The one-dimensional soft-Coulomb model of H₄

Four electrons on a continuous line repel by w(r) = 1/√(r² + 0.5625), in atomic units. Fixed nuclei of charges 1, 1, 1 and 1 at x = −4, −1.5, 1 and 4 attract each with v(x) = −1/√((x + 4)² + 0.5625) − 1/√((x + 1.5)² + 0.5625) − 1/√((x − 1)² + 0.5625) − 1/√((x − 4)² + 0.5625). E is the lowest singlet, and E′ the second singlet. Nuclear repulsion is not included.

Bounds, including those on v and orbital energies, are rounded outwards (lower ones down, upper ones up). Gaps come from the printed numbers.

Cutting the line at ±14 with Neumann conditions can only lower E, and v ≥ −0.302 outside. With one, two, three or four electrons out there, their repulsion dropped and the rest bounded as below, the energy is at least −4.462 − 0.302 = −4.764, −3.424 − 2 × 0.302 = −4.028, −1.959 − 3 × 0.302 = −2.865 or −4 × 0.302 = −1.208. So a lower bound for |x| < 14 holds on the whole line, up to −4.764.

At the nuclei, v(−4) = −4/3 − 1/√6.8125 − 1/√25.5625 − 1/√64.5625 = −2.039, v(−1.5) = −1/√6.8125 − 4/3 − 1/√6.8125 − 1/√30.8125 = −2.280, v(1) = −1/√25.5625 − 1/√6.8125 − 4/3 − 1/√9.5625 = −2.238 and v(4) = −1/√64.5625 − 1/√30.8125 − 1/√9.5625 − 4/3 = −1.961. Inside the cuts, orbitals 1 to 5 have energies of at least −1.959, −1.741, −1.528, −1.369, −0.964. Dropping w gives E ≥ −2 × 1.959 − 2 × 1.741 = −7.400.

A preliminary trial state gives E ≤ −5.07. Bazley's inequality w ≥ P[P(w + c)⁻¹P]⁻¹P − c holds for any projection P and shift c > 0. If P keeps the orbital products with energy under the cutoff −5.07 + 6c, all others stay at or above −5.07, and a finite matrix gives the bound. Projected singly, the pairs in the orbitals (1,1,2,2), even or odd under exchange, would trade means for harmonic means:
pair | number | ⟨w⟩ | 1/⟨1/(w + 0.05)⟩ − 0.05
(1,1) even | 1 | 0.695 | 0.531
(1,2) odd | 3 | 0.527 − 0.182 ≈ 0.345 | 0.294
(1,2) even | 1 | 0.527 + 0.182 ≈ 0.709 | 0.537
(2,2) even | 1 | 0.529 | 0.338
First order is about −7.400 + 0.695 + 3 × 0.345 + 0.709 + 0.529 ≈ −4.432. The cutoff −4.77 keeps 287 singlets and gives −5.100. The best trial state's main configurations in the first eight orbitals have these uncertified weights.
orbitals | energy | in that matrix's lowest state | in the best trial state
(1,1,2,2) | −2 × 1.959 − 2 × 1.741 = −7.400 | 0.2739 | 0.2656
(1,1,2,4) | −2 × 1.959 − 1.741 − 1.369 = −7.028 | 0.2212 | 0.2173
(1,2,2,3) | −1.959 − 2 × 1.741 − 1.528 = −6.969 | 0.1398 | 0.1395
(1,1,2,3) | −2 × 1.959 − 1.741 − 1.528 = −7.187 | 0.0877 | 0.0863
(1,1,3,3) | −2 × 1.959 − 2 × 1.528 = −6.974 | 0.0857 | 0.0855
(1,2,3,4) | −1.959 − 1.741 − 1.528 − 1.369 = −6.597 | 0.0358 | 0.0366
(1,1,3,5) | −2 × 1.959 − 1.528 − 0.964 = −6.410 | 0.0196 | 0.0205
all others | – | 0.1363 | 0.1487

Rayleigh–Ritz with walls at ±14 gives upper bounds, and gaps are relative to w's effect, 2.31.
c | cutoff | Neumann states | lower | upper | gap | time
0.05 | −4.77 | 287 | −5.100 | −5.086 | 0.61% | 0.18 s
0.2 | −3.87 | 867 | −5.0946 | −5.0895 | 0.22% | 0.58 s
So −5.0946 ≤ E ≤ −5.0895. Removing electrons in turn (the least spin is lowest, by Lieb–Mattis) leaves H₄⁺ in [−4.4608, −4.4597], costing 0.6287 to 0.6349, then H₄²⁺ in [−3.42311, −3.42309], costing 1.03659 to 1.03771, then H₄³⁺ in [−1.95900, −1.95899], costing 1.46409 to 1.46412.

The same method encloses the other state.
state | bound without w (inside the cuts) | main orbitals and weight | lower | upper | minus E
second singlet | −7.187 | (1,2,2,3), 28% | −4.9553 | −4.9488 | [0.1342, 0.1458]

Moving the four nuclei gives:
spacings | nuclear repulsion | that plus E | E′ − E
1.5, 1.5, 2 | 2.4613 | [−3.647, −3.633] | [0.306, 0.385]
2, 2, 2.5 | 1.9372 | [−3.587, −3.575] | [0.235, 0.262]
2.5, 2.5, 3 | 1.59203 | [−3.5026, −3.4974] | [0.1342, 0.1458]
3, 3, 3.5 | 1.3493 | [−3.4446, −3.4397] | [0.0635, 0.0758]
4, 4, 4.5 | 1.0321 | [−3.3994, −3.3981] | [0.0108, 0.0145]
The total rises at each step outwards.